H at 0.8 bohr from a dielectric: a lower bound from the local energy, built term by term

An electron is kept in z > 0 by a hard wall, and is at distance b from a nucleus B of charge 1, fixed on the z axis at z = 0.8. Its distance from B's mirror image A is a. The medium behind the wall gives each charge an image of −0.2 times that charge. E is the ground-state energy. In atomic units, without the constant Coulomb energy between A and B,
  H = −∇²/2 + V, with V = 1/(5a) − 1/b − 1/(20z).
A large variational calculation gives E ≈ −0.218949 (computed), and the continuum starts at −0.00125. The task is to prove a lower bound without a basis set.

The configurations are 0 ≤ a − b ≤ 1.6 ≤ a + b. Let c = (a² + b² − 2.56)/(2ab), the cosine of the angle between the directions to A and B. Also z = (a² − b²)/3.2. The lowest state is unique and has no nodes, so it is a function of a and b. With Δ = ∇²,
  |∇a|² = 1, |∇b|² = 1, ∇a·∇b = c, Δa = 2/a, Δb = 2/b.

The local energy of φ = exp(−S) is
  W = Hφ/φ = V + ΔS/2 − |∇S|²/2.
For any state ψ of this form, integration by parts gives ⟨ψ|H − W|ψ⟩ = ∫|∇ψ − ψ∇φ/φ|²/2 ≥ 0, so E ≥ inf W (Barta's inequality). Here S must be finite inside the region. It may have cusps, but no kink across a surface, which would add a delta function to W. W is concave in the coefficients of S, so optimizing them is a convex problem with one constraint for each configuration, and only a few constraints are active. Adding a multiple of f to S changes W at the rate Δf/2 − ∇S·∇f. It can raise the best bound by at most its coefficient times the sum of these rates, weighted by the active constraints' Lagrange multipliers. Limits are for ε → 0⁺. Where W diverges, the constraint is that its leading coefficient is not negative, and the rates are those of that coefficient. The rates use the printed coefficients. Multipliers and optimized values are only computed. The multipliers add up to 1, apart from those where W diverges, and negligible ones are left out. “Proved” means that W ≥ the bound, with its denominators cleared, was verified rigorously for all configurations by Bernstein subdivision. Proved bounds are rounded down, and the gaps and their percentages come from the bounds and E as printed.

Start with S = αb + βa + γ ln(a² − b²), for which
  W = (5β + 1)/(5a) + (α − 1)/b − 1/(20z) − 2γa²/(a² − b²)² − 2γb²/(a² − b²)² + 4γabc/(a² − b²)² − (β + 2γa/(a² − b²))²/2 − (α − 2γb/(a² − b²))²/2 − c(α − 2γb/(a² − b²))(β + 2γa/(a² − b²)).
With γ = −0.08, β = −0.04 and α = 1.02, E ≥ −0.5 is proved, which leaves a gap of 0.28 to the computed E.
At the optimum, the active constraints are:
  (1) a = 1/ε + 0.8 + 1.2ε, b = 1/ε + 0.8 − 1.2ε (far away): W → −α²/2 − αβ − β²/2 − 2γ²/9 − 2γ/9 − 1/30, multiplier 0.67
  (2) a = 1.29, b = 0.31 (between A and B): multiplier 0.33
Constraint (2) lies on a = 0.8 + 0.5ℓ, b = 0.8 − 0.5ℓ for some ℓ, where
  W = −γ(8 + 5ℓ)²/(128ℓ²) − γ(64 − 25ℓ²)/(64ℓ²) − γ(8 − 5ℓ)²/(128ℓ²) − 1/(10ℓ) + 2(5β + 1)/(8 + 5ℓ) + 10(α − 1)/(8 − 5ℓ) − (γ(8 + 5ℓ)/(8ℓ) + γ(8 − 5ℓ)/(8ℓ) − α + β)²/2.

Each new term comes from a scan of simple ones, with constants sized from the variational wave function. Every candidate in turn is added, with all the coefficients roughly optimized, and one is picked by how much of the gap it closes, with a penalty for a long Δf. The other candidates shown are sampled afterwards, favouring those that gain, but leaving out any that beat it or nearly tie. Pairs of the candidates shown are tried too, though some may be skipped. A pair is kept only if it looks clearly better than those tried that include the term picked and have no tiny coefficient. The search also tries dropping a term that it added earlier, or changing any constant in it. These tries are reported only when they are adopted.

Round 1. About 70 candidates are tried for a term δf, including these:
  f = ln(a² + b²), Δf = 12/(a² + b²) − 4a²/(a² + b²)² − 4b²/(a² + b²)² − 8abc/(a² + b²)².
  f = ln(2 + b²), Δf = 6/(2 + b²) − 4b²/(2 + b²)².
  f = ln(2 + a + b), Δf = 2/(a(2 + a + b)) + 2/(b(2 + a + b)) − 2(1 + c)/(2 + a + b)².
  f = ln(2 + (a − b)²), Δf = 4(a − b)/(a(2 + (a − b)²)) − 4(a − b)/(b(2 + (a − b)²)) + 4(1 − c)/(2 + (a − b)²) + 8(a − b)²(c − 1)/(2 + (a − b)²)².
  f = b²/a, Δf = 6/a − 4bc/a².
  f = ln(a), Δf = 1/a².
With all the coefficients optimized again:
  f | rates at (1), (2) | weighted sum | best δ | bound
  ln(a² + b²) | 0, 4.2 | 1.4 | 0.20 | −0.365
  ln(2 + b²) | 0, 1.0 | 0.33 | 0.14 | −0.461
  ln(2 + a + b) | 0, 1.1 | 0.36 | 2.1 | −0.275
  ln(2 + (a − b)²) | 0, 0.47 | 0.16 | 1.3 | −0.379
  b²/a | −0.98, 2.04 | 0.017 | no gain (meaning under about 1% of what is left to gain)
  ln(a) | 0, 1.2 | 0.40 | 0.76 | −0.369
Keep ln(2 + a + b), so that S = αb + βa + γ ln(a² − b²) + δ ln(2 + a + b).
With δ = 2, γ = −0.8, β = −0.05 and α = 0.445, E ≥ −0.277 is proved, which leaves a gap of 0.058.
At the optimum, the active constraints are:
  (1) a = 2.77, b = 2.09: multiplier 0.87
  (2) a = 3.1, b = 1.5 (on the axis): multiplier 0.13
  (3) a = 1.6 + ε, b = ε (at B): εW → α + 5δ/18 − 1, multiplier 0.3
Constraint (2) lies on a = 1.6 + b, where
  W = (α − 1)/b + δ/(b(3.6 + 2b)) + 5δ/((3.6 + 2b)(8 + 5b)) − 2δ/(3.6 + 2b)² − 1/(4(4 + 5b)) − 2γ(8 + 5b)²/(25(2.56 + 3.2b)²) + 4γb(8 + 5b)/(5(2.56 + 3.2b)²) − 2γb²/(2.56 + 3.2b)² + (5β + 1)/(8 + 5b) − (α + β + 2δ/(3.6 + 2b) + 0.4γ(8 + 5b)/(2.56 + 3.2b) − 2γb/(2.56 + 3.2b))²/2.

Round 2. About 60 candidates are tried for a term ηf, including these:
  f = b²/(2 + b²), Δf = −4(b² − 6)/(2 + b²)³.
  f = ab/(a + b), Δf = 2a/(b(a + b)) + 2b/(a(a + b)) + 2c/(a + b) − 2a(2 + c)/(a + b)² − 2b(2 + c)/(a + b)² + 4ab(1 + c)/(a + b)³.
  f = 1/(a + b), Δf = −128/(25ab(a + b)³).
  f = b²/(10 + b²), Δf = 6/(10 + b²) − 14b²/(10 + b²)² + 8b⁴/(10 + b²)³.
  f = a²/(10 + a²), Δf = 6/(10 + a²) − 14a²/(10 + a²)² + 8a⁴/(10 + a²)³.
  f = (a − b)⁴, Δf = 8(a − b)³/a − 8(a − b)³/b + 24(1 − c)(a − b)².
  f = 1/(a² + b²), Δf = −12/(a² + b²)² + 8a²/(a² + b²)³ + 8b²/(a² + b²)³ + 16abc/(a² + b²)³.
With all the coefficients optimized again:
  f | rates at (1), (2), (3) | weighted sum | best η | bound
  b²/(2 + b²) | −0.16, −0.12, 0 | −0.15 | −0.11 | −0.263
  ab/(a + b) | −0.14, −0.055, 1 | 0.17 | 0.065 | −0.266
  1/(a + b) | 0.046, 0.056, −0.39 | −0.070 | −0.60 | −0.244
  b²/(10 + b²) | −0.085, 0.020, 0 | −0.071 | −0.20 | −0.264
  a²/(10 + a²) | −0.018, −0.078, 0 | −0.026 | −1.5 | −0.255
  (a − b)⁴ | 1.5, −5.6, −16 | −4.2 | −0.0027 | −0.267
  1/(a² + b²) | 0.045, 0.051, 0 | 0.046 | 0.044 | −0.273
Keep 1/(a + b), so that S = αb + βa + γ ln(a² − b²) + δ ln(2 + a + b) + η/(a + b).
With η = −0.6, δ = 0.8, γ = −0.8, β = 0.06 and α = 0.574, E ≥ −0.245 is proved, which leaves a gap of 0.026.
At the optimum, the active constraints are:
  (1) a = 3.22, b = 2.64: multiplier 0.85
  (2) a = 1.89, b = 0.29 (on the axis): multiplier 0.12
  (3) a = 1.62, b = 0.84: multiplier 0.03

Round 3. About 60 candidates are tried for a term ζf, including these:
  f = ln(a² + b²).
  f = a/(5 + b), Δf = 2/(a(5 + b)) − 2a/(b(5 + b)²) − 2c/(5 + b)² + 2a/(5 + b)³.
  f = a/(1 + b), Δf = 2/(a(1 + b)) − 2a/(b(1 + b)²) − 2c/(1 + b)² + 2a/(1 + b)³.
  f = (a − b)⁴.
  f = (a − b)³, Δf = −6a²/b + 30a + 6b²/a − 30b − 12ac + 12bc.
  f = ln(2 + b), Δf = 2/(b(2 + b)) − 1/(2 + b)².
  f = b²/a.
With all the coefficients optimized again:
  f | rates at (1), (2), (3) | weighted sum | best ζ | bound
  ln(a² + b²) | −0.23, 0.29, 0.98 | −0.13 | −0.048 | −0.2391
  a/(5 + b) | 0.0095, −0.22, 0.21 | −0.012 | −1.7 | −0.2291
  a/(1 + b) | 0.087, −3.0, 0.86 | −0.26 | −0.054 | −0.2351
  (a − b)⁴ | 0.81, −48, 7.6 | −4.8 | −0.0034 | −0.2358
  (a − b)³ | 0.82, −22, 5.7 | −1.8 | −0.0096 | −0.2340
  ln(2 + b) | −0.11, 1.2, −0.089 | 0.048 | 0.27 | −0.2348
  b²/a | −0.55, 1.3, 0.20 | −0.31 | −0.042 | −0.2340
Keep a/(5 + b), so that S = αb + βa + γ ln(a² − b²) + δ ln(2 + a + b) + η/(a + b) + ζa/(5 + b).
With ζ = −1.7, η = −0.6, δ = 1.4, γ = −0.91, β = 0.325 and α = 0.298, E ≥ −0.2295 is proved, which leaves a gap of 0.011.
At the optimum, the active constraints are:
  (1) a = 3.8, b = 2.2 (on the axis): multiplier 0.8
  (2) a = 1.39, b = 0.76: multiplier 0.12
  (3) a = 1.93, b = 0.36: multiplier 0.08

Round 4. About 55 candidates are tried for a term κf, including these:
  f = (a − b)², Δf = 12 − 4a/b − 4b/a − 4c.
  f = b²/(5 + b), Δf = 6/(5 + b) − 6b/(5 + b)² + 2b²/(5 + b)³.
  f = (a − b)²/(0.5 + (a − b)²), Δf = 4(64 − 459a² + 918ab − 459b² + 50a⁴ − 200a³b + 300a²b² − 200ab³ + 50b⁴)/(25ab(1 + 2a² − 4ab + 2b²)³).
  f = 1/(5 + a² − b²), Δf = 512/(25(5 + a² − b²)³).
  f = ln(2 + b).
  f = ln(1 + a), Δf = 2/(a(1 + a)) − 1/(1 + a)².
  f = (a − b)⁴.
With all the coefficients optimized again:
  f | rates at (1), (2), (3) | weighted sum | best κ | bound
  (a − b)² | −0.61, 5.5, −6.6 | −0.36 | −0.023 | −0.2268
  b²/(5 + b) | −0.0039, −0.011, 0.45 | 0.032 | 0.25 | −0.2265
  (a − b)²/(0.5 + (a − b)²) | −0.033, 1.1, −0.40 | 0.074 | 0.058 | −0.2274
  1/(5 + a² − b²) | 0.012, −0.13, 0.034 | −0.0033 | −1.6 | −0.2266
  ln(2 + b) | −0.061, −0.27, 0.86 | −0.012 | −0.58 | −0.2270
  ln(1 + a) | −0.090, 0.81, −0.030 | 0.023 | 0.096 | −0.2279
  (a − b)⁴ | −3.1, 7.6, −31 | −4.0 | −0.00099 | −0.2274
Keep b²/(5 + b), so that S = αb + βa + γ ln(a² − b²) + δ ln(2 + a + b) + η/(a + b) + ζa/(5 + b) + κb²/(5 + b).
With κ = 0.25, ζ = −4, η = −0.41, δ = 2.77, γ = −0.94, β = 0.493 and α = −0.176, E ≥ −0.2268 is proved, which leaves a gap of 0.0079.
At the optimum, the active constraints are:
  (1) a = 4.2, b = 2.6 (on the axis): multiplier 0.58
  (2) a = 2.45, b = 2.01: multiplier 0.19
  (3) a = 2.07, b = 0.79: multiplier 0.16
  (4) a = 1.64, b = 0.35: multiplier 0.07

Round 5. About 50 candidates are tried for a term νf, including these:
  f = ln(1.7 − a + b), Δf = −2/(a(1.7 − a + b)) + 2/(b(1.7 − a + b)) + 2(c − 1)/(1.7 − a + b)².
  f = ln(5 + (a − b)²), Δf = 4(a − b)/(a(5 + (a − b)²)) − 4(a − b)/(b(5 + (a − b)²)) + 4(1 − c)/(5 + (a − b)²) + 8(a − b)²(c − 1)/(5 + (a − b)²)².
  f = (a − b)²/(5 + (a − b)²), Δf = 2(320 − 567a² + 1134ab − 567b² + 25a⁴ − 100a³b + 150a²b² − 100ab³ + 25b⁴)/(5ab(5 + a² − 2ab + b²)³).
  f = 1/(5 + a² − b²).
  f = ln(3 + ab), Δf = 2a/(b(3 + ab)) + 2b/(a(3 + ab)) + 2c/(3 + ab) − a²/(3 + ab)² − b²/(3 + ab)² − 2abc/(3 + ab)².
  f = (a − b)²/(0.5 + (a − b)²).
With all the coefficients optimized again:
  f | rates at (1), (2), (3), (4) | weighted sum | best ν | bound
  ln(1.7 − a + b) | 1.5, −0.94, −0.94, −2.6 | 0.36 | 0.0010 | −0.2262
  ln(5 + (a − b)²) | −0.062, 0.25, −0.063, −0.21 | −0.013 | −0.21 | −0.2247
  (a − b)²/(5 + (a − b)²) | −0.041, 0.24, −0.079, −0.25 | −0.0083 | −0.20 | −0.2250
  1/(5 + a² − b²) | 0.010, −0.060, 0.012, −0.012 | −0.0045 | −1.1 | −0.2222
  ln(3 + ab) | −0.177, −0.0867, 0.288, 0.896 | −0.010 | −0.056 | −0.2261
  (a − b)²/(0.5 + (a − b)²) | −0.025, 0.85, −0.20, −0.58 | 0.074 | 0.030 | −0.2247
Keep 1/(5 + a² − b²), so that S = αb + βa + γ ln(a² − b²) + δ ln(2 + a + b) + η/(a + b) + ζa/(5 + b) + κb²/(5 + b) + ν/(5 + a² − b²).
With ν = −1.1, κ = 0.2, ζ = −3.2, η = −0.46, δ = 2.34, γ = −0.978, β = 0.4076 and α = −0.0227, E ≥ −0.2224 is proved, which leaves a gap of 0.0035.

So far, S = −0.0227b + 0.4076a − 0.978 ln(a² − b²) + 2.34 ln(2 + a + b) − 0.46/(a + b) − 3.2a/(5 + b) + 0.2b²/(5 + b) − 1.1/(5 + a² − b²)
gives E ≥ −0.2224. The gap is 1.2% of the first one, and 1.6% of the binding energy. Optimized, all the terms give −0.2222, and leaving out one that was added earlier would give:
  without ln(2 + a + b): −0.2359
  without 1/(a + b): −0.242
  without a/(5 + b): −0.2323
  without b²/(5 + b): −0.2266

The search went further. Those steps are left out, as each gained little or was not proved, but they did lead to a better bound. The best one proved is E ≥ −0.222, which leaves a gap of 0.0031, and comes from
  S = −0.043b + 0.446a − 0.993 ln(a² − b²) + 2.277 ln(2 + a + b) − 0.49/(a + b) − 3a/(5 + b) + 0.18b²/(5 + b) − 0.9/(5 + a² − b²) − 0.1 ln(5 + (a − b)²).